The ²D terms of h¹¹ with contact repulsion: a test of Hund's first rule by pair counting

Eleven spin-½ fermions occupy the 22 states of one l = 5 shell, without spin–orbit coupling. With n_λ the number of pairs of orbital angular momentum λ,
H = 100 n₀ + 26 n₂ + 15 n₄ + 12 n₆ + 12 n₈ + 18 n₁₀,
scaled and rounded from a contact repulsion. Bound E, the lowest of the 173 ²D terms, and compare it with the term that Hund's rules pick.

Bounds are rounded outwards (lower ones down, upper ones up), and the certificate's collected terms down. Gaps and percentages come from the printed numbers.

Hund's term ¹²S occurs once and contains the determinant with m = 5, …, −5 up. That has n₁ = 3, n₃ = 7, n₅ = 11, n₇ = 15 and n₉ = 19, so E(¹²S) = 0.

Minimizing ⟨H⟩ over mean n_λ ≥ 0, under conditions that every state obeys, bounds E from below. Of the 55 pairs, spin 1/2 makes Y = n₁ + n₃ + n₅ + n₇ + n₉ = S(S + 1)/2 + 3·11·9/8 = 75/2 triplets. L = 2 fixes X = 2 n₁ + 6 n₂ + 12 n₃ + 20 n₄ + 30 n₅ + 42 n₆ + 56 n₇ + 72 n₈ + 90 n₉ + 110 n₁₀ at 6 + 11·9·30 = 2976. So E ≥ 210.0, at n₆ = 64/5, n₇ = 75/2 and n₈ = 47/10. The squares of the charge and spin multipoles of rank k ≤ 10 can't be negative: G_k = 11 + 2 Σ R_k n_λ ≥ 0 and G′_k = 33 + 2 (Σ_(λ odd) − 3 Σ_(λ even)) R_k n_λ ≥ 0, with the 6j symbol R_k = 11(−1)^λ{5 5 λ; 5 5 k}. With v particles unpaired (the seniority), the quasi-spin Casimir gives n₀ = (11 − v)(13 − v)/44. The levels divide into 2 with v = 3, 11 with v = 5, 46 with v = 7, 71 with v = 9 and 43 with v = 11, so n₀ ≤ 20/11.

Each step imposes the violated condition that raises the bound most. Only the closest runners-up are named, and bounds come from the unrounded minima.
1. G₂ = 11 + (390 n₀ + 351 n₁ + 277 n₂ + 176 n₃ + 60 n₄ − 55 n₅ − 149 n₆ − 198 n₇ − 174 n₈ − 45 n₉ + 225 n₁₀)/195 is −41.1 there. Imposing G₂ ≥ 0 gains nothing, but moves the minimum to n₁ ≈ 9.16, n₆ = 35/2, n₇ ≈ 9.65 and n₉ ≈ 18.69.
2. G₃ = 11 − (2730 n₀ + 2184 n₁ + 1232 n₂ + 129 n₃ − 805 n₄ − 1260 n₅ − 1036 n₆ − 168 n₇ + 924 n₈ + 1260 n₉ − 900 n₁₀)/1365 is −6.44 there. Imposing G₃ ≥ 0 gains nothing, but moves the minimum to n₃ ≈ 11.58, n₅ ≈ 10.04, n₆ ≈ 5.11, n₈ ≈ 12.39 and n₉ ≈ 15.88.
3. G₄ = 11 + (234 n₀ + 156 n₁ + 36 n₂ − 69 n₃ − 107 n₄ − 60 n₅ + 36 n₆ + 96 n₇ + 36 n₈ − 108 n₉ + 36 n₁₀)/117 is −10.3 there. Imposing G₄ ≥ 0 gains nothing, but moves the minimum to n₁ ≈ 5.547, n₃ ≈ 1.226, n₅ ≈ 12.933, n₆ ≈ 9.975, n₈ ≈ 7.525 and n₉ ≈ 17.794.
4. G₅ = 11 − (156 n₀ + 78 n₁ − 22 n₂ − 72 n₃ − 40 n₄ + 33 n₅ + 59 n₆ − 6 n₇ − 66 n₈ + 45 n₉ − 9 n₁₀)/78 is −10.3 there. Imposing G₅ ≥ 0 gives E ≥ 210.2, at n₁ ≈ 1.80, n₃ ≈ 10.93, n₆ ≈ 14.81, n₇ ≈ 6.04, n₈ ≈ 2.66, n₉ ≈ 18.73 and n₁₀ ≈ 0.0339. In its place, G₁₀ (which was −0.20) would give no gain.
5. G′₇ = 33 + (19890 n₀ − 442 n₁ − 10098 n₂ + 408 n₃ + 8160 n₄ + 255 n₅ − 7317 n₆ − 2397 n₇ − 3267 n₈ − 255 n₉ − 75 n₁₀)/3315 is −7.01 there. Imposing G′₇ ≥ 0 gives E ≥ 211.7, at n₁ ≈ 3.01, n₃ ≈ 7.40, n₅ ≈ 6.38, n₆ ≈ 10.71, n₇ ≈ 3.65, n₈ ≈ 6.50, n₉ ≈ 17.06 and n₁₀ ≈ 0.291. In its place, G′₃ (which was −16) would give 211.3.
Now all 20 hold. For a certificate, subtract the conditions with rounded multipliers, collect terms, and give all 55 pairs the lowest coefficient:
H ≥ H − 1.397 G₂ − 1.161 G₃ − 0.7212 G₄ − 0.2242 G₅ − 0.2199 G′₇ + 12.36 (Y − 75/2) − 0.04059 (X − 2976)
≥ −388.499 + 97.214 n₀ + 10.913 n₁ + 25.204 n₂ + 10.913 n₃ + 13.076 n₄ + 10.912 n₅ + 10.914 n₆ + 10.912 n₇ + 10.915 n₈ + 10.912 n₉ + 10.914 n₁₀
≥ −388.499 + 55·10.912 ≥ 211.6. The unrounded certificate, which isn't printed, proves the stronger 211.7.

The best ²D vector in 10,436 determinants, with n_λ ≈ 2×10⁻⁵, 2.60, 0.73, 6.43, 2.16, 7.48, 4.73, 8.63, 6.86, 12.37, 3.03, gives E ≤ 244.9. Its excess of 33.3 over 211.6 comes from the certificate's terms (multiplier times value in the unrounded state), led by 14.292·0.729 for n₂ (31%), 1.161·4.33 for G₃ (15%), 2.164·2.16 for n₄ (14%), 1.397·3.21 for G₂ (13%) and 0.7212·5.25 for G₄ (11%). The other 16% is rounding and smaller terms. The linear program (6 ms) leaves a gap of 14% of 244.9, that vector's distance to ¹²S. For O cubic in the fermion operators, O†O + OO† ≥ 0 has no three-body part. These T1 and T2 conditions (0.2 s) raise the bound to 230.9 (gap 5.7%).
So 230.9 ≤ E − E(¹²S) ≤ 244.9, with the lower bound from the run with T1 and T2, whose own certificate isn't printed. The ²D terms obey Hund's first rule, as the sum rules already show.

Lower and upper bounds on the lowest term of each of these types, measured from ¹²S:
term | how many | linear program | + T1, T2 | at most
²S | 36 | 211.5 | 231.3 | 246.9
²P | 107 | 211.5 | 231.2 | 245.6
²D | 173 | 211.7 | 230.9 | 244.9
²F | 233 | 211.9 | 230.5 | 243.9
²G | 283 | 212.3 | 230.5 | 243.4
²H | 325 | 212.7 | 230.7 | 240.8
²I | 353 | 213.2 | 231.1 | 237.4
²K | 370 | 213.7 | 231.5 | 244.4
²L | 376 | 214.4 | 232.0 | 244.2